The transverse-field Ising model on a polyhedron of 9 triangles and 1 pentagon, at Γ = 1

With Pauli matrices on 8 sites, H = C − Γ Σ Xᵢ and C = Σ J ZᵢZⱼ over 16 bonds:
J = 1 on 1–2, 1–7, 1–8, 2–3, 2–8, 3–4, 3–5, 3–8, 4–5, 4–6, 4–8, 5–6, 5–7, 6–7, 6–8, 7–8
Bound the lowest energy E₀.

Bounds are rounded outwards (lower ones down, upper ones up), and the values g(b) are rounded down before they are summed. Errors come from the printed bounds.

C is least, −6, in 24 configurations, such as {1,3,6} down, which frustrates 2–8, 4–5, 4–8, 5–7, 7–8. So −6 − 8×1 = −14 ≤ E₀ ≤ −8, the energy with every X = 1. Give each site half of its bonds' energy, of size at most ½Σ|J|. Xᵢ anticommutes with that, so E₀ ≥ −2×√(1² + 1.5²) − 5×√(1² + 2²) − √(1² + 3²) ≥ −17.949. That ignores frustration. Sharing out only 0.2C, and bounding the rest by C's minimum, E₀ ≥ −0.8×6 − 2×√(1² + 0.3²) − 5×√(1² + 0.4²) − √(1² + 0.6²) ≥ −13.440.

No off-diagonal element is positive, so E₀ ≥ min Hψ/ψ over configurations, for any ψ > 0 (Barta). Take ψ = r^(C/2) with r = 0.74. If flipping site i raises C by 2bᵢ, then Hψ/ψ = Σ g(bᵢ) with g(b) = −b/2 − 0.74ᵇ, which is at least −3.165 at b = 6, −2.3 at 4, −1.906 at 3, −1.548 at 2, −1.24 at 1, −1 at 0, −0.852 at −1, −0.827 at −2, −0.968 at −3, −1.335 at −4, −3.09 at −6. The worst configuration at each value of C:
C | configurations | down spins of the worst | Hψ/ψ
−6 | 24 | {1,3,6} | 2g(4) + g(3) + g(1) + 4g(0) ≥ −11.746
−4 | 32 | {1,2,3,4,6,7} | g(6) + g(4) + 4g(0) + 2g(−1) ≥ −11.169
−2 | 60 | {2,4,5} | g(3) + 3g(2) + g(0) + g(−1) + 2g(−2) ≥ −10.056
0 | 50 | {3,6} | 2g(4) + 2g(0) + g(−1) + 2g(−2) + g(−3) ≥ −10.074
2 | 36 | {1,3} | g(4) + g(3) + g(1) + 4g(−2) + g(−4) ≥ −10.089
4 | 32 | {1…7} | g(6) + 2g(−1) + 4g(−2) + g(−4) ≥ −9.512
6 | 4 | {2,3} | g(2) + g(1) + g(−1) + 3g(−2) + 2g(−4) ≥ −8.791
8 | 12 | {5} | g(4) + 4g(−2) + 2g(−3) + g(−6) ≥ −10.634
10 | 4 | {1} | g(3) + g(−1) + g(−2) + 5g(−4) ≥ −10.26
16 | 2 | {} | 2g(−3) + 5g(−4) + g(−6) ≥ −11.701
So Barta's bound is E₀ ≥ −11.746.

The eigenvector certifies −10.58271 ≤ E₀ ≤ −10.58270. It has mean X ≈ 0.78, and weight ≈ 0.56 on the 24 minima of C. Optimized Barta and Rayleigh bounds, with sizes counted after symmetry, and errors from that upper end relative to the 2.5827 that it gains below −8:
  log ψ ∝ C (1 parameter): −11.744 (45%) and −10.463 (4.6%)
  a weight per bond (9 parameters): −11.572 (38%) and −10.485 (3.8%)
  + ZᵢZⱼ at distance 2 (16 parameters): −10.832 (9.7%) and −10.5758 (0.27%)
  + any function of each bᵢ (27 parameters): −10.636 (2.1%) and −10.5817 (0.039%)
Minimizing ⟨H⟩ subject only to ⟨O†O⟩ ≥ 0 needs no enumeration. It gives −11.104 (20%; 53 moments) with O spanned by 1 and single Paulis, −11.091 (20%; 133 moments) with bond ZZ too and −10.599 (0.63%; 851 moments, 0.5 s) with all bond strings.

The two simple lower bounds at other fields, each retuned, with wC shared out among the sites and the rest bounded by C's minimum:
Γ | w | anticommutation ≥ | r | Barta ≥ | E₀ ≤
0.25 | 0.05 | −7.86 | 0.57 | −7.25 | −6.78
3 | 0.6 | −28.32 | 0.871 | −26.05 | −25.08
10 | 1 | −81.66 | 0.9538 | −80.78 | −80.37